Building a superpotential for a hybrid string potential for bottom–charm mesons, one function at a time

In the continuum in three dimensions, H = −0.4∇² + V(r), in GeV and GeV⁻¹, for a reduced mass of 1.25, with V(r) = √(1.25 + 0.04r²) + 0.05/r. Bound the lowest level E with ℓ = 2 and with ℓ = 4 by factorizing H. Errors are relative to the kinetic energy.

Bounds are rounded outwards (lower ones down, upper ones up). Errors come from the printed numbers, unless stated otherwise; those marked "under" are worst cases, rounded up.

For ℓ = 2 and any φ(r), let A = d/dr − 3/r + φ. On reduced radial functions H = 0.4A†A + L, where L = V + 0.4(φ′ + 6φ/r − φ²), so E ≥ inf L (Barta), as A†A ≥ 0. If the solution of Au = 0 has a finite norm and energy, it gives the upper bound ⟨L⟩. Maximizing inf L is a convex problem. Of 32 candidate terms, each step adds the one that does best and can be rounded and proved in interval arithmetic, with near ties going to the shorter formula. A few of the others, picked by rank, are compared with it, using unrounded and uncertified optima. The tables give each step's bounds, L at a few radii, and the time to round and prove the lower bound. Errors are measured from the middle of the node count's interval.

1. Alone, r/√(100 + r²) leaves an error of 2.5%. Using r/(100 + r²) instead would make it 2.8 times as large, and using r e^(−0.01r²) instead would make it 3.5 times as large. With φ = 2r/√(100 + r²), L = 0.05/r + √(1.25 + 0.04r²) + 5.6/√(100 + r²) − 1.6r²/(100 + r²) − 0.8r²/(100 + r²)^(3/2) ≥ 1.6753, tightest at r ≈ 4.5. Here u = r³ exp(−2√(100 + r²)).
2. Adding r/(100 + r²) removes 94% of the error. That gain would be 92% as large with r e^(−0.01r²), 28% with a constant and under 1% with 1/r. With φ = 3.04r/√(100 + r²) − 11.287r/(100 + r²), L = 0.05/r + √(1.25 + 0.04r²) + 8.512/√(100 + r²) − 31.6036/(100 + r²) − 3.69664r²/(100 + r²) + 26.233984r²/(100 + r²)^(3/2) − 41.9289476r²/(100 + r²)² ≥ 1.68127, tightest at r ≈ 3.4 and 5.7. Here u = r³ (100 + r²)^(5.6435) exp(−3.04√(100 + r²)).
3. Adding r e^(−0.25r²) removes 42% of the error. That gain would be 65% as large with r e^(−r), 38% with √(10 + r) and under 1% with 1/r. With φ = 3.02r/√(100 + r²) − 11.081r/(100 + r²) − 0.005r e^(−0.25r²), φ′ = 302/(100 + r²)^(3/2) + 11.081(10 + r)(r − 10)/(100 + r²)² + 0.0025(r² − 2)e^(−0.25r²) and L ≥ 1.68142, tightest at r ≈ 2.7 and 5.2.
4. Adding r e^(−0.01r²) removes 69% of the error. That gain would be 89% as large with r/√(25 + r²). With φ = 2.9r/√(100 + r²) − 6.1r/(100 + r²) − 0.0067r e^(−0.25r²) − 0.037208r e^(−0.01r²), φ′ = 290/(100 + r²)^(3/2) + 6.1(10 + r)(r − 10)/(100 + r²)² + 0.00335(r² − 2)e^(−0.25r²) + 0.00074416(r² − 50)e^(−0.01r²) and L ≥ 1.681562, tightest at r ≈ 2.4, 4.0 and 6.4.
5. Adding 1/(5 + r) removes 92% of the error. That gain would be 98% as large with e^(−0.2r). With φ = 2.612r/√(100 + r²) + 1.2r/(100 + r²) + 0.00034r e^(−0.25r²) − 0.076456r e^(−0.01r²) − 0.10406/(5 + r), φ′ = 261.2/(100 + r²)^(3/2) − 1.2(10 + r)(r − 10)/(100 + r²)² + 0.00017(2 − r²)e^(−0.25r²) + 0.00152912(r² − 50)e^(−0.01r²) + 0.10406/(5 + r)² and L ≥ 1.6816216, tightest at r ≈ 2.7, 4.7 and 7.1.

A validated node count gives 1.681626782 < E < 1.681626783, with a kinetic energy near 0.254.
step | lower | error | upper | error | L(2) | L(3) | L(4.2) | L(5.4) | L(8) | time
1 | 1.6753 | 2.5% | 1.68184 | 0.084% | 1.6970 | 1.6835 | 1.6757 | 1.6794 | 1.7467 | 20 ms
2 | 1.68127 | 0.14% | 1.6816285 | 0.00068% | 1.68448 | 1.68137 | 1.68141 | 1.68131 | 1.68721 | 40 ms
3 | 1.68142 | 0.081% | 1.6816282 | 0.00056% | 1.68192 | 1.68146 | 1.68149 | 1.68143 | 1.68884 | 70 ms
4 | 1.681562 | 0.026% | 1.68162690 | 0.000046% | 1.681731 | 1.681616 | 1.681567 | 1.681620 | 1.68278 | 90 ms
5 | 1.6816216 | 0.0020% | 1.6816267845 | under 1×10⁻⁶% | 1.6816419 | 1.6816231 | 1.6816243 | 1.6816264 | 1.6817053 | 0.1 s

Refitting without one term multiplies the final unrounded error by 1700 (r/√(100 + r²)), 2.1 (r/(100 + r²)), 1.2 (r e^(−0.25r²)), 23 (r e^(−0.01r²)) and 13 (1/(5 + r)). At step 4 the dual optimum (uncertified), the lowest-energy distribution that these terms can't rule out, puts probabilities 0.157, 0.640 and 0.203 at r ≈ 2.38, 4.06 and 6.21. Its ⟨r⟩ ≈ 4.23 and ⟨V⟩ ≈ 1.43 compare with the true 4.23 and 1.43.

For ℓ = 4, L = V + 0.4(φ′ + 10φ/r − φ²).

1. Alone, r/(400 + r²) leaves an error of 0.52%. Using r e^(−0.0025r²) instead would make it 1.4 times as large, and using r/√(100 + r²) instead would make it 4.3 times as large. With φ = 75.35r/(400 + r²), L = 0.05/r + √(1.25 + 0.04r²) + 331.54/(400 + r²) − 2331.329r²/(400 + r²)² ≥ 1.9671, tightest at r ≈ 5.6. Here u = r⁵ (400 + r²)^(−37.675).
2. Adding r/√(400 + r²) removes 70% of the error. That gain would be 92% as large with r e^(−0.01r²). With φ = 51r/(400 + r²) + 1.187r/√(400 + r²), L = 0.05/r + √(1.25 + 0.04r²) + 5.2228/√(400 + r²) + 224.4/(400 + r²) − 0.5635876r²/(400 + r²) − 48.9044r²/(400 + r²)^(3/2) − 1081.2r²/(400 + r²)² ≥ 1.96851, tightest at r ≈ 6.4. Here u = r⁵ (400 + r²)^(−51/2) exp(−1.187√(400 + r²)).
3. Adding r/√(100 + r²) removes 88% of the error. That gain would be 98% as large with r/(100 + r²). With φ = −47r/(400 + r²) + 3.94r/√(400 + r²) + 1.0865r/√(100 + r²), φ′ = 47(20 + r)(r − 20)/(400 + r²)² + 1576/(400 + r²)^(3/2) + 108.65/(100 + r²)^(3/2) and L ≥ 1.969035, tightest at r ≈ 4.6.

A validated node count gives 1.969109598 < E < 1.969109600, with a kinetic energy near 0.383.
step | lower | error | upper | error | L(3) | L(4.2) | L(5.4) | L(6.8) | L(9) | time
1 | 1.9671 | 0.52% | 1.969171 | 0.016% | 1.9707 | 1.9684 | 1.9672 | 1.9695 | 1.9976 | 10 ms
2 | 1.96851 | 0.16% | 1.9691167 | 0.0019% | 1.96865 | 1.96898 | 1.96886 | 1.96867 | 1.9802 | 30 ms
3 | 1.969035 | 0.019% | 1.969109691 | 0.000024% | 1.970033 | 1.969055 | 1.969063 | 1.969048 | 1.969369 | 50 ms

At step 3 the dual optimum (uncertified), the lowest-energy distribution that these terms can't rule out, puts probabilities 0.64 and 0.36 at r ≈ 4.6 and 7.1. Its ⟨r⟩ ≈ 5.50 and ⟨V⟩ ≈ 1.59 compare with the true 5.49 and 1.59.

These factorizations alone put the excitation energy between 0.287408 and 0.287489.